Where Temple's bound loses for ¹A₁, ³B₂ and ¹B₂ in LiH₄⁵⁺ (zigzag, R = 1.5 bohr)

Two electrons move in the continuum around fixed nuclei: H(1), H(2), Li, H(3) and H(4) form a planar zigzag with bonds R and angles of 120°, where R = 1.5. In atomic units Ĥ = h₁ + h₂ + 1/r₁₂, with h = −∇²/2 − 1/r_H(1) − 1/r_H(2) − 3/r_Li − 1/r_H(3) − 1/r_H(4). Energies omit the nuclear repulsion, 2·1/1.5 + 2·3/1.5 + 1/2.598 + 2·3/2.598 + 2·1/3.969 + 1/5.196 ≈ 8.724. The point group is C2v, with H(1) at (0, −2.60, −0.21), H(2) at (0, −1.30, 0.54) and Li at (0, 0, −0.21) and the others placed by symmetry. In each of the sectors ¹A₁ (totally symmetric), ³B₂ (transforming like y) and ¹B₂, the levels are E₀ ≤ E₁ ≤ …, with each multiplet counted once. How is a trial function's residual spread over kinetic energy, and what does weighting it gain?

Bounds are rounded outwards (lower ones and ρ down, upper ones up), and gaps and percentages come from the printed numbers. Gaps, w and w·m are rounded up, and shares of ‖r‖² down.

Certified lower bounds on the levels of h include −6.622 (1a₁), −3.585 (1b₂), −3.441 (2a₁), −2.901 (3a₁), −2.361 (2b₂) and −2.238 (3b₂). Their sums bound the levels of Ĥ, as the repulsion is positive. Bazley's projection, 1/r₁₂ ≥ (Q r₁₂ Q)⁻¹ with Q spanned by the pairs of 40 orbitals, restores part of it:

sector | some low configurations without repulsion | Bazley's E₀ ≥ | Bazley's E₁ ≥
¹A₁ | (1a₁)² −13.244, 1a₁ 2a₁ −10.063, 1a₁ 3a₁ −9.523 | −11.672 | −9.339
³B₂ | 1a₁ 1b₂ −10.207, 1a₁ 2b₂ −8.983, 1a₁ 3b₂ −8.860 | −9.554 | −8.529
¹B₂ | 1a₁ 1b₂ −10.207, 1a₁ 2b₂ −8.983, 1a₁ 3b₂ −8.860 | −9.505 | −8.511

For a normalized ψ of K symmetrized correlated Gaussians, λ = ⟨Ĥ⟩ is an upper bound and r = (Ĥ − λ)ψ is the residual. If λ < ρ ≤ E₁, then (Ĥ − E₀)(Ĥ − ρ) ≥ 0, which gives Temple's E₀ ≥ λ − ‖r‖²/(ρ − λ). Even with half its kinetic energy, h is certified to stay above −12.9. So with T the electrons' kinetic energy and any s > 0, Ĥ + c ≥ (T + s)/2 for c = 25.8 + s/2. Dividing the product by Ĥ + c discounts the residual's short wavelengths, and gives the weighted bound E₀ ≥ λ − μ(ρ + c)/(ρ − λ) for a certified μ ≥ 2⟨r|(T + s)⁻¹|r⟩. Both norms are rounded up far enough to cover the rounding of λ.

Both norms come from m(t) = ⟨r|exp(−tT)|r⟩, in which kinetic energies above about 1/t are damped: ‖r‖² = m(0), and μ must be at least 2∫exp(−st)m(t)dt over t > 0. That integrand is convex, so trapezoids overestimate it, and any μ ≥ Σ w·m will do. The weight w is exp(−st) times the lengths of the intervals beside t, with 2/s for the unbounded one. Each sector's first table has m for several bases, and that sum for the largest, all rounded up. Its second compares some smaller bases' gaps with their error, estimated by the height δ of their λ above the best one.

¹A₁ has ρ = −9.339, s = 5 and c = 28.3:

t | m, K = 8 | m, K = 32 | m, K = 128 | w | w·m
0 | 13.2 | 2.66 | 0.418 | 1.00×10⁻⁶ | 4.18×10⁻⁷
1×10⁻⁶ | not computed | not computed | 0.0284 | 5.00×10⁻⁶ | 1.42×10⁻⁷
5×10⁻⁶ | not computed | not computed | 0.00872 | 1.90×10⁻⁵ | 1.66×10⁻⁷
2×10⁻⁵ | not computed | 0.319 | 0.00303 | 9.50×10⁻⁵ | 2.88×10⁻⁷
0.0001 | 5.34 | 0.102 | 0.000929 | 0.000480 | 4.46×10⁻⁷
0.0005 | 1.94 | 0.0327 | 0.000264 | 0.00190 | 5.02×10⁻⁷
0.002 | 0.722 | 0.0108 | 8.57×10⁻⁵ | 0.00941 | 8.07×10⁻⁷
0.01 | 0.162 | 0.00250 | 2.28×10⁻⁵ | 0.0457 | 1.05×10⁻⁶
0.05 | 0.0262 | 0.000563 | 4.26×10⁻⁶ | 0.148 | 6.31×10⁻⁷
0.2 | 0.00480 | 0.000102 | 5.82×10⁻⁷ | 0.203 | 1.19×10⁻⁷

The sum is at most 4.57×10⁻⁶. With μ = 4.57×10⁻⁶ and λ = −11.5129295 the gap is 4.57×10⁻⁶·18.961/2.1739295 ≤ 0.0000399, against Temple's 0.418/2.1739295 ≤ 0.193. So E₀ ∈ [−11.5129694, −11.5129295].

K | λ | δ | ‖r‖² | μ | Temple gap/δ | weighted gap/δ
2 | −11.313 | 0.200 | 35.8 | 0.401 | 91 | 19
4 | −11.460 | 0.0529 | 23.0 | 0.114 | 205 | 19
8 | −11.501 | 0.0119 | 13.2 | 0.0267 | 513 | 20
16 | −11.5110 | 0.00193 | 7.17 | 0.00421 | 1710 | 19
32 | −11.51271 | 0.000220 | 2.66 | 0.000516 | 5562 | 20

³B₂ has ρ = −8.529, s = 5 and c = 28.3:

t | m, K = 8 | m, K = 32 | m, K = 128 | w | w·m
0 | 10.7 | 3.24 | 0.512 | 5.00×10⁻⁶ | 2.56×10⁻⁶
5×10⁻⁶ | not computed | not computed | 0.0448 | 2.00×10⁻⁵ | 8.96×10⁻⁷
2×10⁻⁵ | not computed | not computed | 0.0237 | 9.50×10⁻⁵ | 2.26×10⁻⁶
0.0001 | not computed | 0.380 | 0.00784 | 0.000480 | 3.77×10⁻⁶
0.0005 | 2.38 | 0.155 | 0.00224 | 0.00190 | 4.26×10⁻⁶
0.002 | 0.886 | 0.0557 | 0.000750 | 0.00941 | 7.06×10⁻⁶
0.01 | 0.380 | 0.0138 | 0.000198 | 0.0457 | 9.05×10⁻⁶
0.05 | 0.0873 | 0.00298 | 4.14×10⁻⁵ | 0.148 | 6.13×10⁻⁶
0.2 | 0.0160 | 0.000504 | 5.46×10⁻⁶ | 0.203 | 1.11×10⁻⁶

The sum is at most 3.71×10⁻⁵. With μ = 3.71×10⁻⁵ and λ = −9.526828 the gap is 3.71×10⁻⁵·19.771/0.997828 ≤ 0.000736, against Temple's 0.512/0.997828 ≤ 0.514. So E₀ ∈ [−9.527564, −9.526828].

K | λ | δ | ‖r‖² | μ | Temple gap/δ | weighted gap/δ
1 | −8.757 | 0.770 | 23.2 | 1.10 | 132 | 124
2 | −9.302 | 0.225 | 23.3 | 0.365 | 134 | 41
4 | −9.437 | 0.0898 | 16.5 | 0.120 | 202 | 29
8 | −9.497 | 0.0298 | 10.7 | 0.0519 | 371 | 36

¹B₂ has ρ = −8.511, s = 5 and c = 28.3:

t | m, K = 16 | m, K = 64 | m, K = 256 | w | w·m
0 | 5.62 | 1.48 | 0.312 | 1.00×10⁻⁶ | 3.12×10⁻⁷
1×10⁻⁶ | not computed | not computed | 0.0223 | 5.00×10⁻⁶ | 1.12×10⁻⁷
5×10⁻⁶ | not computed | not computed | 0.00684 | 1.90×10⁻⁵ | 1.30×10⁻⁷
2×10⁻⁵ | not computed | 0.157 | 0.00240 | 9.50×10⁻⁵ | 2.28×10⁻⁷
0.0001 | 1.42 | 0.0612 | 0.000750 | 0.000480 | 3.60×10⁻⁷
0.0005 | 0.555 | 0.0199 | 0.000267 | 0.00190 | 5.08×10⁻⁷
0.002 | 0.295 | 0.00724 | 0.000116 | 0.00941 | 1.10×10⁻⁶
0.01 | 0.0987 | 0.00202 | 3.88×10⁻⁵ | 0.0457 | 1.78×10⁻⁶
0.05 | 0.0216 | 0.000470 | 8.36×10⁻⁶ | 0.148 | 1.24×10⁻⁶
0.2 | 0.00458 | 7.07×10⁻⁵ | 1.10×10⁻⁶ | 0.203 | 2.24×10⁻⁷

The sum is at most 6.00×10⁻⁶. With μ = 6.00×10⁻⁶ and λ = −9.462821 the gap is 6.00×10⁻⁶·19.789/0.951821 ≤ 0.000125, against Temple's 0.312/0.951821 ≤ 0.328. So E₀ ∈ [−9.462946, −9.462821].

K | λ | δ | ‖r‖² | μ | Temple gap/δ | weighted gap/δ
1 | −8.697 | 0.766 | 24.5 | 1.12 | 172 | 156
2 | −9.242 | 0.221 | 24.0 | 0.362 | 149 | 44
4 | −9.381 | 0.0818 | 16.9 | 0.117 | 237 | 33
8 | −9.435 | 0.0278 | 11.3 | 0.0501 | 440 | 39
32 | −9.4616 | 0.00122 | 2.53 | 0.00260 | 2182 | 44

At most 2.72 m(t) of ‖r‖² can lie at kinetic energies T < 1/t, so the rest lies higher. That share is shown for the largest basis, using a lower bound on its ‖r‖². The table also gives the factors by which the error and the two norms fall as K grows, and the enclosure's width relative to the ionization energy (the ion's ground energy, from a separate trial function, less this level's upper bound: −6.611 + 11.512 = 4.901 for ¹A₁, −6.611 + 9.526 = 2.915 for ³B₂, −6.611 + 9.462 = 2.851 for ¹B₂).

sector | share of ‖r‖² | K | δ falls by | μ by | ‖r‖² by | width | seconds for the largest basis
¹A₁ | 1 − 2.72·0.0284/0.417 ≥ 81% at T > 1000000 | 8 → 32 | 54 | 52 | 5.0 | 0.00081% | 37
³B₂ | 1 − 2.72·0.0448/0.511 ≥ 76% at T > 200000 | 2 → 8 | 7.6 | 7.0 | 2.2 | 0.025% | 37
¹B₂ | 1 − 2.72·0.0223/0.311 ≥ 80% at T > 1000000 | 4 → 32 | 67 | 45 | 6.7 | 0.0044% | 130